Choosing N-representability conditions beyond P, Q and G: the valence electrons of the thioformyl radical with its C–H bond stretched to 1.20 Å

The thioformyl radical (CHS, SMILES [CH]=S), with its C–H bond stretched from 1.08 to 1.20 Å. It lies in the xy plane. Bond lengths in Å: C–S 1.56. We keep 11 electrons in 9 atom-centred combinations of ROHF/6-31G* orbitals of the doublet, and freeze the other 12. They are 1 = sp(C→S), 2 = sp(S→C), 3 = sp(C→H), 4 = s(H), 5 = s(S), 6 = sp(C), 7 = p(S), 8 = pz(C), 9 = pz(S).

H = Σ h_pq E_pq + ½ Σ (pq|rs)(E_pq E_rs − δ_qr E_ps), where E_pq = a_p†a_q + b_p†b_q, and a and b annihilate up and down electrons. Our bounds are for this finite model, defined by these rounded integrals, with h_pq = h_qp, (pq|rs) = (qp|rs) = (rs|pq) and all others zero. Repulsion integrals under 10 were replaced by their mean field. All energies are in millihartree.
h11 = −4851, h22 = −4434, h33 = −4301, h44 = −3096, h55 = −4171, h66 = −4163, h77 = −3902, h88 = −4248, h99 = −3968, h12 = −583, h13 = −73, h14 = −118, h15 = 62, h16 = 2, h17 = 8, h23 = 44, h24 = −74, h25 = −366, h26 = 86, h27 = 24, h34 = −326, h35 = 50, h36 = 122, h37 = 34, h45 = −22, h46 = 28, h47 = −25, h56 = 5, h57 = 51, h67 = −123, h89 = −62
(11|11) = 824, (11|22) = 479, (11|33) = 577, (11|44) = 328, (11|55) = 310, (11|66) = 587, (11|77) = 343, (11|88) = 612, (11|99) = 355, (22|22) = 611, (22|33) = 328, (22|44) = 228, (22|55) = 458, (22|66) = 349, (22|77) = 464, (22|88) = 361, (22|99) = 477, (33|33) = 803, (33|44) = 472, (33|55) = 227, (33|66) = 579, (33|77) = 258, (33|88) = 604, (33|99) = 264, (44|44) = 791, (44|55) = 175, (44|66) = 337, (44|77) = 199, (44|88) = 355, (44|99) = 197, (55|55) = 568, (55|66) = 245, (55|77) = 464, (55|88) = 252, (55|99) = 466, (66|66) = 623, (66|77) = 276, (66|88) = 544, (66|99) = 279, (77|77) = 478, (77|88) = 280, (77|99) = 426, (88|88) = 614, (88|99) = 296, (99|99) = 486
(12|12) = 21, (13|13) = 30, (15|15) = 12, (16|16) = 67, (18|18) = 79, (23|23) = 11, (25|25) = 46, (27|27) = 46, (29|29) = 53, (34|34) = 11, (36|36) = 66, (38|38) = 78, (57|57) = 89, (59|59) = 88, (68|68) = 37, (79|79) = 28
(11|12) = 44, (11|14) = 33, (11|15) = −62, (11|25) = 51, (11|34) = −18, (11|36) = −52, (11|46) = 25, (11|67) = 13, (22|12) = 41, (22|14) = 17, (22|15) = −12, (22|23) = −37, (22|25) = 55, (22|26) = −27, (22|36) = −28, (22|46) = 10, (22|67) = 16, (33|15) = −44, (33|16) = −39, (33|23) = 45, (33|25) = 35, (33|26) = 14, (33|36) = −19, (33|37) = 20, (33|89) = −19, (44|14) = −28, (44|15) = −19, (44|16) = −30, (44|23) = 23, (44|25) = 19, (44|27) = −11, (44|36) = −26, (44|37) = 11, (44|45) = −14, (44|46) = −30, (55|12) = −11, (55|14) = 11, (55|15) = 24, (55|23) = −26, (55|25) = −26, (55|26) = −14, (55|36) = −16, (55|89) = −10, (66|12) = 14, (66|13) = −12, (66|14) = 22, (66|15) = −43, (66|16) = 28, (66|23) = 20, (66|25) = 38, (66|26) = 11, (66|34) = −10, (66|36) = 15, (66|46) = 19, (77|14) = 11, (77|23) = −24, (77|25) = 24, (77|26) = −19, (77|36) = −22, (77|57) = −16, (88|12) = 17, (88|14) = 15, (88|15) = −44, (88|23) = 17, (88|25) = 39, (88|36) = −11, (88|46) = 12, (99|12) = 11, (99|14) = 11, (99|23) = −26, (99|25) = 30, (99|26) = −18, (99|36) = −19
(12|25) = 15, (13|16) = −26, (13|36) = −25, (14|16) = 12, (15|25) = −17, (16|27) = 17, (16|36) = 25, (16|46) = 10, (16|57) = 10, (18|29) = 21, (18|38) = 44, (18|59) = 13, (18|68) = 16, (23|36) = 10, (26|27) = 11, (26|36) = 10, (26|57) = 10, (27|57) = 32, (28|29) = 11, (29|59) = 38, (38|68) = 15

How cheaply can we bound the energy E of the lowest doublet to within 5? The variational 2-RDM (two-electron reduced density matrix) lower bound, or bootstrap, is a semidefinite program. Its unknowns are the one- and two-body moments (expectation values), and it minimizes ⟨H⟩ under conditions that the true state meets. The moments that it finds, the minimizer, need not be those of any state. They can be taken real, and averaged over spin rotations and the changes of orbitals' signs that leave H unchanged. For an open shell, averaging over rotations makes the program smaller but the bound weaker. We start with the sum rules ⟨N⟩ = 11, ⟨E_pq N⟩ = 11⟨E_pq⟩ and ⟨S²⟩ = ¾, and with ⟨O†O⟩ ≥ 0 for every O that removes two electrons (the P condition), adds two (Q) or moves one (G). At each step we try further conditions, going on to larger ones, up to a limit, if none gains much. We shortlist them by their results, and from that list keep the cheapest that meets the target, or else the cheapest that gains at least two thirds as much as the best.

For orbital 1, say, α1 = a1†a1, β1 = b1†b1, α1′ = 1 − α1, n1 = E11, m1 = 2 − n1, q1 = n1 − 1, S1 is its spin, and z1 and s1 project on zero and single occupation. A configuration lists the number of electrons in each orbital. The upper bound comes from a trial state, here the lowest doublet eigenvector, at −27284.63. Its main configurations, with their weights rounded down, are 111121211 14.1%, 201121211 6.7%, 112021211 6.6%, 111121202 4.5%, 021121211 4.4%, 111122102 4.0%. Numbers are computed in floating point unless they are called proved. Proved bounds are rounded outwards. Unproved energies and gains can be off by 1 in their last digit, as we round them so that they add up. Working uses the printed numbers, an expectation value given without working uses the unrounded moments, and a 0 may be a small number rounded.

Step 1. P, Q and G give −27311.91, which leaves a gap of 27.28. We show a few of the moments, rounded, in units of 10⁻³. We mostly pick ones that differ a lot from the trial state's, or that a test below depends on.
moment | meaning | trial state | minimizer
q6 | excess electrons in sp(C) | 208 | 190
s4 | s(H) singly occupied | 599 | 626
s6 | sp(C) singly occupied | 696 | 700
S2·S6 | spin correlation of sp(S→C) and sp(C) | −17 | −39
S6·S8 | spin correlation of sp(C) and pz(C) | 51 | 80
E31 | an electron from sp(C→S) to sp(C→H) | 49 | 55
E43m3 | an electron from sp(C→H) to s(H), times holes in sp(C→H) | 355 | 344
Against the trial state, the minimizer changes the terms of H that move no electrons by −26.8. Among the others, it saves most on moving an electron from sp(C→S) to sp(C→H) (−2.7), then an electron from sp(C→S) to sp(C) (−2.7), then an electron from p(S) to sp(C) (−2.1).

To find the numbered tests, we scan thousands of simple inequalities at the minimizer, and pick a few that it breaks, favouring short ones with a large estimated gain.

(1) X = m7 − q6, or 3 less the electrons in sp(C) and p(S), takes integer values, so X² ≥ X.
⟨X⟩ = ⟨m7 − q6⟩ = 327 − 190 = 137
⟨X²⟩ = ⟨1 + m7 − s6 + 2 z7 − 2 q6m7⟩ = 1000 + 327 − 700 + 2(5) − 2(258) = 121
⟨½X(X − 1)⟩ = ½(121) − ½(137) = −8, which is impossible. The trial state gives 3.5.

Erdahl's T1 condition is ⟨O†O + OO†⟩ ≥ 0 for any sum O of products of three annihilators. The three-body terms cancel.
(2) This tests the amplitude for moving an electron from sp(C→H) to s(H) with the T1 operators u = a3a4b4, v = a3b3a4 and w = a4a6b6, writing (u,v) for ⟨u†v + vu†⟩.
(u,u) = ⟨α3α4β4 + α3′α4′β4′⟩ = ⟨1 − α3 − α4 − β4 + α3α4 + α3β4 + α4β4⟩ = 11
(v,v) = ⟨α3β3α4 + α3′β3′α4′⟩ = ⟨1 − α3 − β3 − α4 + α3β3 + α3α4 + β3α4⟩ = 37
(w,w) = ⟨α4α6β6 + α4′α6′β6′⟩ = ⟨1 − α4 − α6 − β6 + α4α6 + α4β6 + α6β6⟩ = 131
(u,v) = ⟨b4†b3 − b4†b3α3 − b4†b3α4⟩ = −22
(u,w) = ⟨−a6†b6†b4a3⟩ = −8
(v,w) = ⟨a6†b6†b3a3⟩ = −5
For O = 12u + 7v + w, (O,O) = 144(11) + 49(37) + 131 + 168(−22) + 24(−8) + 14(−5) = −430, which is impossible. The trial state gives 453.

T2 is like T1, but for products of a creator followed by two annihilators. Braces limit O to some orbitals. Three sets in braces give the orbitals for each of O's three factors. Doublet or quartet limits O to that spin. We can ask that a few orbitals have a positive reduced density matrix, with only the electron numbers and spins that the other orbitals can complete. Its higher moments are new unknowns, shared with any other condition on those orbitals.
A condition's cost is its number of Lagrange multipliers: one for an equation or inequality, and r(r + 1)/2 for each spin block with r rows, which makes 10044 for P, Q and G. Its least eigenvalue is that of its matrix at the current minimizer, in the moments' units, with a row for each distinct product of operators. Its gain is the rise in the bound when we add it and solve again. A density matrix has a row for each allowed state. Higher moments are chosen to make the least eigenvalue as large as possible, even where kept conditions share them.
To search for good orbitals for a type of condition, we estimate the gains of many choices, solve with up to three of the most promising, and list the best. Other candidates may just take the orbitals of a numbered test. In all we solve with 25 conditions, and list 12. From a long list like this one we also drop some at random, but never the best of all.
condition | cost | least eigenvalue | gain
density matrix of {6,7} | 15 | −0.97 | 0.11
(1) for every choice of orbitals | 36 | – | 0.17
T1 on {3,4,6} | 37 | −2.1 | 0.27
density matrices of {1,3,4} and {3,4,8} | 210 | −0.31 | 0.98
(2) for every choice of orbitals | 504 | – | 0.25
doublet T1 on {1,4,8}{2,8,9}{3,4,8} | 741 | −8.9 | 0.81
T2 on {1,3,4,8,9}†{3,4}{4,8} | 750 | −5.8 | 0.77
T1 on {1,2,3,4,6} | 875 | −7.1 | 1.88
density matrix of {1,3,4,8} | 944 | −0.16 | 2.36
density matrices of {1,2,3,4} and {1,3,4,8} | 1888 | −0.16 | 3.42
T1 on {1,2,3,4,6,7} | 2695 | −8.0 | 3.24
quartet T2 on {1,2,3,4,6,9} | 4095 | −8.8 | 2.72
We keep the density matrix of {1,3,4,8}, and the gap falls to 24.92.

Step 2.
moment | meaning | trial state | minimizer
q8 | excess electrons in pz(C) | −249 | −226
s8 | pz(C) singly occupied | 605 | 626
S2·S6 | spin correlation of sp(S→C) and sp(C) | −17 | −40
S6·S8 | spin correlation of sp(C) and pz(C) | 51 | 76
E61 | an electron from sp(C→S) to sp(C) | 93 | 94

(3) X = q8 + q9, the electrons in pz(C) and pz(S) less 2, takes integer values, so X² ≥ X.
⟨X⟩ = ⟨q8 + q9⟩ = −226 + 260 = 34
⟨X²⟩ = ⟨2 − s8 − s9 + 2 q8q9⟩ = 2000 − 626 − 616 + 2(−370) = 18
⟨½X(X − 1)⟩ = ½(18) − ½(34) = −8, which is impossible. The trial state gives 3.6. Mixing in 8/11.6 ≈ 69% of the trial state would repair it, so alone it can close at most that much of the gap.

T2′ extends T2 by letting each of its two squares add its own single annihilators, on any of the same orbitals, to O. The Brillouin conditions are ⟨[H, E_pq]⟩ = 0, which holds in any eigenstate.
We solve with 16 conditions, and list 11.
condition | cost | least eigenvalue | gain
(3) alone | 1 | – | 0.12
density matrix of {8,9} | 15 | −1.1 | 0.12
Brillouin conditions | 36 | – | 0.06
density matrix of {1,2,3,6} | 944 | −0.13 | 2.10
density matrices of {1,2,3,4} and {1,3,4,8} | 1888 | −0.12 | 1.06
T2′ on {1,2,3,6} | 2928 | −5.1 | 0.75
T2′ on {1,2,3,4,5,6,7,8,9}†{6,9}{8,9} | 3699 | −14 | 0.75
doublet T1 on {1,3,6,8}{2,4,6,8,9}{1,2,3,4,6,8} | 4851 | −12 | 2.03
T1 on {1,2,3,4,5,6,7} | 6958 | −9.3 | 4.90
T2′ on {1,2,3,4,6} | 10455 | −11 | 2.58
quartet T2 on {1,2,3,4,6,8,9} | 10878 | −6.3 | 2.91
We keep T1 on {1,2,3,4,5,6,7}, and the gap falls to 20.02.

Step 3.
moment | meaning | trial state | minimizer
S1·S6 | spin correlation of sp(C→S) and sp(C) | 13 | 28
S2·S6 | spin correlation of sp(S→C) and sp(C) | −17 | −36
S6·S8 | spin correlation of sp(C) and pz(C) | 51 | 75
E31 | an electron from sp(C→S) to sp(C→H) | 49 | 53
E81E83 | electrons from sp(C→S) to pz(C) and from sp(C→H) to pz(C) | −11 | −27

condition | cost | least eigenvalue | gain
Brillouin conditions | 36 | – | 0.04
density matrices of {3,6,8,9} and {6,7,8,9} | 1888 | −0.43 | 1.83
quartet T1 | 3570 | −3.5 | 0.49
T2 on {1,2,3,4,6,7,9}†{8,9}{1,3,6,7,8} | 10927 | −13 | 1.28
T1 on {1,2,3,4,6,7,8,9} | 15792 | −14 | 3.59
quartet T2 on {1,2,3,4,6,7,8,9} | 25200 | −12 | 4.27
all of T1 | 32490 | −14 | 5.84
We keep quartet T2 on {1,2,3,4,6,7,8,9}, and the gap falls to 15.75.

Step 4. The unit is now 10⁻⁴.
moment | meaning | trial state | minimizer
q6 | excess electrons in sp(C) | 2078 | 1998
q6m7 | excess electrons in sp(C) times holes in p(S) | 2571 | 2623
S1·S6 | spin correlation of sp(C→S) and sp(C) | 129 | 251
S6·S8 | spin correlation of sp(C) and pz(C) | 512 | 702
E25 | an electron from s(S) to sp(S→C) | −21 | −8
Against the trial state, the minimizer changes the terms of H that move no electrons by −14.9. Among the others, it saves most on moving an electron from s(S) to sp(S→C) (−2.1), then an electron from sp(C→S) to sp(C→H) (−2.0), then an electron from p(S) to sp(C) (−1.4).

(4) X = α6 + β6 − α5′ − α7′ − β7′ takes integer values, so X(X − 1) ≥ 0.
⟨½X(X − 1)⟩ = ⟨α5′ + α7′ + β7′ − α5′α6 − α5′β6 + α5′α7′ + α5′β7′ + α6β6 − α6α7′ − β6α7′ − α6β7′ − β6β7′ + α7′β7′⟩ = 83 + 1625 + 1625 − 54 − 37 + 13 + 10 + 2497 − 1610 − 1326 − 1326 − 1610 + 50 = −60, which is impossible. The trial state gives 38. So alone it can close at most 60/98 ≈ 61% of the gap.

We solve with 7 conditions, and list 6.
condition | cost | least eigenvalue | gain
(4) alone | 1 | – | 0.09
T2′ on {6,7,8,9} | 2928 | −124 | 0.31
quartet T1 | 3570 | −10 | 0.07
T2′ on {3,4,6,7,8,9}†{1,3,6,7,9}{1,3,6,8,9} | 27966 | −132 | 1.11
all of T1 | 32490 | −125 | 2.85
T2′ on {1,2,3,4,5,6,7,8}†{1,2,3,6,8}{1,5,6,8,9} | 71659 | −129 | 4.98
We keep T2′ on {1,2,3,4,5,6,7,8}†{1,2,3,6,8}{1,5,6,8,9}, and the gap falls to 10.77.

Step 5.
moment | meaning | trial state | minimizer
S6·S7 | spin correlation of sp(C) and p(S) | −297 | −468
S7·S8 | spin correlation of p(S) and pz(C) | −10 | −56
S7·S9 | spin correlation of p(S) and pz(S) | 11 | 86
E31 | an electron from sp(C→S) to sp(C→H) | 494 | 525
E67 | an electron from p(S) to sp(C) | 4549 | 4626

Occupation probabilities are only the diagonal of a density matrix: each pattern of up and down electrons on the orbitals gets a nonnegative probability.
We solve with 6 conditions, and list 5.
condition | cost | least eigenvalue | gain
occupation probabilities of {1,2,3} | 36 | 1.6 | 0.00
density matrices of {3,6,8,9} and {6,7,8,9} | 1888 | −1.9 | 0.37
all of T1 | 32490 | −105 | 1.55
T2′ on {1,4,5,6,7,8,9}†{2,3,6,7,8}{2,3,4,6,7,8,9} | 65481 | −126 | 2.67
T2 on {1,3,6,7,8,9}†{2,3,4,6,8,9}{1,2,3,4,6,7,8} | 76038 | −86 | 0.55
We keep T2′ on {1,4,5,6,7,8,9}†{2,3,6,7,8}{2,3,4,6,7,8,9}, and the gap falls to 8.10.

Step 6.
moment | meaning | trial state | minimizer
S2·S6 | spin correlation of sp(S→C) and sp(C) | −174 | −225
S6·S7 | spin correlation of sp(C) and p(S) | −297 | −366
S7·S9 | spin correlation of p(S) and pz(S) | 11 | 53
E31 | an electron from sp(C→S) to sp(C→H) | 494 | 527
E83² | a pair from sp(C→H) to pz(C) | −170 | −310

We solve with 6 conditions, and list 5.
condition | cost | least eigenvalue | gain
occupation probabilities of {1,2,3} | 36 | 1.6 | 0.00
density matrices of {1,2,3,4} and {1,2,3,5} | 1888 | −0.10 | 0.04
quartet T1 | 3570 | −11 | 0.04
all of T1 | 32490 | −31 | 0.91
T2′ on {1,2,3,4,5,6,7,8,9}†{3,4,6,7,8,9}{3,4,6,7,8,9} | 67833 | −26 | 0.50
We keep all of T1, and the gap falls to 7.19.

In one more step we solve with 2 conditions, but the one that we would keep narrows the gap by under 1%. We stop without it.

These six additions cost 202732, and fall short of the target. Leaving out each addition in turn would lose 0.00, 0.00, 0.05, 1.97, 2.03 and 0.91. For comparison, P, Q and G would leave 14.24 with all of T1 at a cost of 32490, or 1.49 with all of T2′ at a cost of 332028.

For the member of the multiplet with Sz = S, which S₊ annihilates, instead of the average over rotations, P, Q and G alone would cost 29151 and leave an energy gap of 18.75.

For the conditions that we kept, the Lagrange multipliers write H as a constant plus terms with nonnegative expectation values (a sum-of-squares certificate, too long to print). Rounding them and the trial state, checking in exact arithmetic and rounding the result outwards proves −27291.83 ≤ E ≤ −27284.63.
Evaluating the certificate in the trial state shows where the remaining gap is, rounded so as to add up: 0.06 in P, 0.59 in Q, 1.61 in G, 0.18 in quartet T2 on {1,2,3,4,6,7,8,9}, 1.63 in T2′ on {1,2,3,4,5,6,7,8}†{1,2,3,6,8}{1,5,6,8,9}, 1.62 in T2′ on {1,4,5,6,7,8,9}†{2,3,6,7,8}{2,3,4,6,7,8,9} and 1.50 in all of T1. The other conditions have under 0.01 each.